Error bounds on the double occupancy of H in HGaS

HGaS is linear, in the order H–Ga–S along z. It has Ga–H = 1.54 Å and Ga–S = 2.02 Å. Ĥ is the Coulomb Hamiltonian of 10 electrons (38 more are frozen) in 9 orbitals: 10σ² 11σ² 12σ² 5π⁴ of Hartree–Fock (RHF) in cc-pVDZ, and the 4 virtual combinations closest to the STO-3G space. Its rounded integrals define a finite-basis problem, not the continuum one. Energies are in mEh, with totals counted from E(RHF) = −2321.348 Eh. The Fock levels are 10σ −876 (77% on S), 11σ −582 (52% on Ga), 12σ −428 (61% on S), 5π −345 (82% on S), 6π 143 (82% on Ga), 13σ 184 (43% on Ga) and 14σ 669 (56% on Ga). Percentages are uncertified weights of orbitals on atoms and, below, of vectors in excitations i → a of the RHF determinant (only the largest are listed).

ψ is the lowest of 1436 ¹A₁ states (in C₂v), and A is the double occupancy of H, n↑n↓ in its atomic 1s orbital. Operators are projected on these states. Atomic orbitals are the valence STO-3G functions, projected on the active orbitals and Löwdin-orthogonalized. Enclose ⟨A⟩ in ψ from the means E, a and standard deviations σ, Δ of Ĥ, A in trial states φ: the normalized Møller–Plesset wavefunctions through a given order. A sharp floor under the second level may be used. Bounds are rounded outwards. Widths are taken from the printed bounds; other table entries, intermediate steps and diagnostics use unrounded values.

As an exception, ratios quoted in the text come from the printed numbers. Bounds on sin θ are rounded up, and the worst-case cos θ down.

On the ¹A₁ states, verified factorizations give A₋ = 0 ≤ A ≤ A₊ = 1. The determinant's Δ² = 0.433² is 29% 11σ → 13σ, 24% 11σ → 14σ and 10% 11σ² → 13σ 14σ, and its σ² = 254² is 19% 5π² → 6π², 18% 12σ 5π → 6π 13σ and 6.9% 12σ 5π → 6π 14σ. The second ¹A₁ level (89% 5π → 6π), rounded down, is β = 152. A verified Cholesky factorization of Ĥ − β plus a rank-one term proves that only ψ lies below it (this step needs the whole matrix, and is not timed below).

Write ψ = φ cos θ + χ sin θ, with χ ⊥ φ. Any admixture of levels above β adds to the spread of φ's energy, so (Temple, Eckart) tan θ ≤ σ/(β − E), which for order 1 is 117.8/(152 + 51.5): at worst, sin θ = 0.501 and cos θ = 0.8654. If B ⪰ 0 has mean b in φ, Cauchy–Schwarz gives ⟨B⟩ ≥ ⟨ψ|B|φ⟩²/b ≥ (b cos θ − Δ sin θ)²/b for a positive bracket (Weinhold). Here a = 0.219 and Δ = 0.4132. For B = A the bracket is 0.219×0.8654 − 0.4132×0.501 = −0.017, which adds nothing to A₋. For B = 1 − A the bracket is 0.781×0.8654 − 0.4132×0.501 = 0.469, so ⟨A⟩ ≤ 1 − 0.469²/0.781 ≈ 0.72.

The same steps for each trial state, with the milliseconds taken to find it, give:
φ | dimension | ms | E | σ | a | Δ | sin θ ≤ | lower | upper
RHF | 1 | <0.1 | 0.0 | 254 | 0.250 | 0.433 | 0.859 | A₋ | A₊
order 1 | 78 | 4 | −51.5 | 118 | 0.219 | 0.413 | 0.501 | A₋ | 0.72
order 2 | 751 | 7 | −59.7 | 76.1 | 0.205 | 0.404 | 0.339 | 0.01 | 0.53
order 3 | 1380 | 10 | −61.6 | 60.8 | 0.198 | 0.399 | 0.274 | 0.03 | 0.46
order 4 | 1436 | 12 | −62.2 | 54.3 | 0.195 | 0.396 | 0.246 | 0.04 | 0.43
order 6 | 1436 | 15 | −62.5 | 51.5 | 0.193 | 0.394 | 0.234 | 0.04 | 0.41
order 8 | 1436 | 21 | −62.5 | 55.2 | 0.192 | 0.394 | 0.250 | 0.04 | 0.43

The width at order 6 is 6.3 times 0.0584, the distance from RHF's 0.2503 to the uncertified true 0.1919.

Diagonalization (uncertified) gives E₀ = −63.10 and ⟨A⟩ = 0.1919, and locates the slack. For some of the trial states, the table compares the bound on sin θ that an exact E₀ would allow with the true value, and then shows what the error χ is made of and how much it changes ⟨A⟩:
φ | E − E₀ | Eckart's √((E − E₀)/(β − E₀)) | true sin θ | χ | unsigned cosine of χ and (A − a)φ | linear term, sin 2θ ⟨χ, Aφ⟩ | ⟨A⟩ − a
order 1 | 12 | 0.24 | 0.13 | 48% singles | 0.24 | −0.026 | −0.027
order 2 | 3.4 | 0.13 | 0.063 | 55% doubles | 0.26 | −0.013 | −0.013
order 3 | 1.5 | 0.084 | 0.037 | 43% singles | 0.21 | −0.0063 | −0.0063
order 4 | 0.90 | 0.065 | 0.022 | 41% doubles | 0.19 | −0.0033 | −0.0033
order 6 | 0.59 | 0.053 | 0.013 | 31% triples | 0.082 | −0.00086 | −0.00080

At order 2, the bound on sin θ is 5.4 times the truth: it allows for an error only 215 above E₀, while the root-mean-square excitation is 1200. For order 2, (A − a)φ is 60% singles and χ mainly doubles, and taking the two as parallel overstates the linear term 3.8-fold.

With order 6's sin θ ≤ 0.234, other observables are bounded too:
observable | range | RHF | a | Δ | lower | upper
H–Ga midpoint density, the density of all electrons halfway between those nuclei (in a₀⁻³) | [0.0955, 0.1878] | 0.1527 | 0.1516 | 0.0300 | 0.1358 | 0.1659
valence population of Ga, the number of electrons in its atomic orbitals | [0, 8] | 2.76 | 2.89 | 1.04 | 2.27 | 3.63

Varying Ga–S, with new orbitals, order 6 gives:
Ga–S | β − E | σ | sin θ ≤ | range | a | Δ | lower | upper
1.80 Å | 265 | 16.5 | 0.0623 | [0, 1] | 0.196 | 0.397 | 0.149 | 0.249
2.02 Å | 215 | 51.5 | 0.234 | [0, 1] | 0.19 | 0.394 | 0.04 | 0.41
2.40 Å | 141 | 195 | 0.810 | [0, 1] | 0.19 | 0.395 | A₋ | 0.98
2.70 Å | 110 | 127 | 0.755 | [0, 1] | 0.20 | 0.403 | A₋ | 0.95
3.20 Å | 78 | 13.1 | 0.166 | [0, 1] | 0.24 | 0.427 | 0.11 | 0.40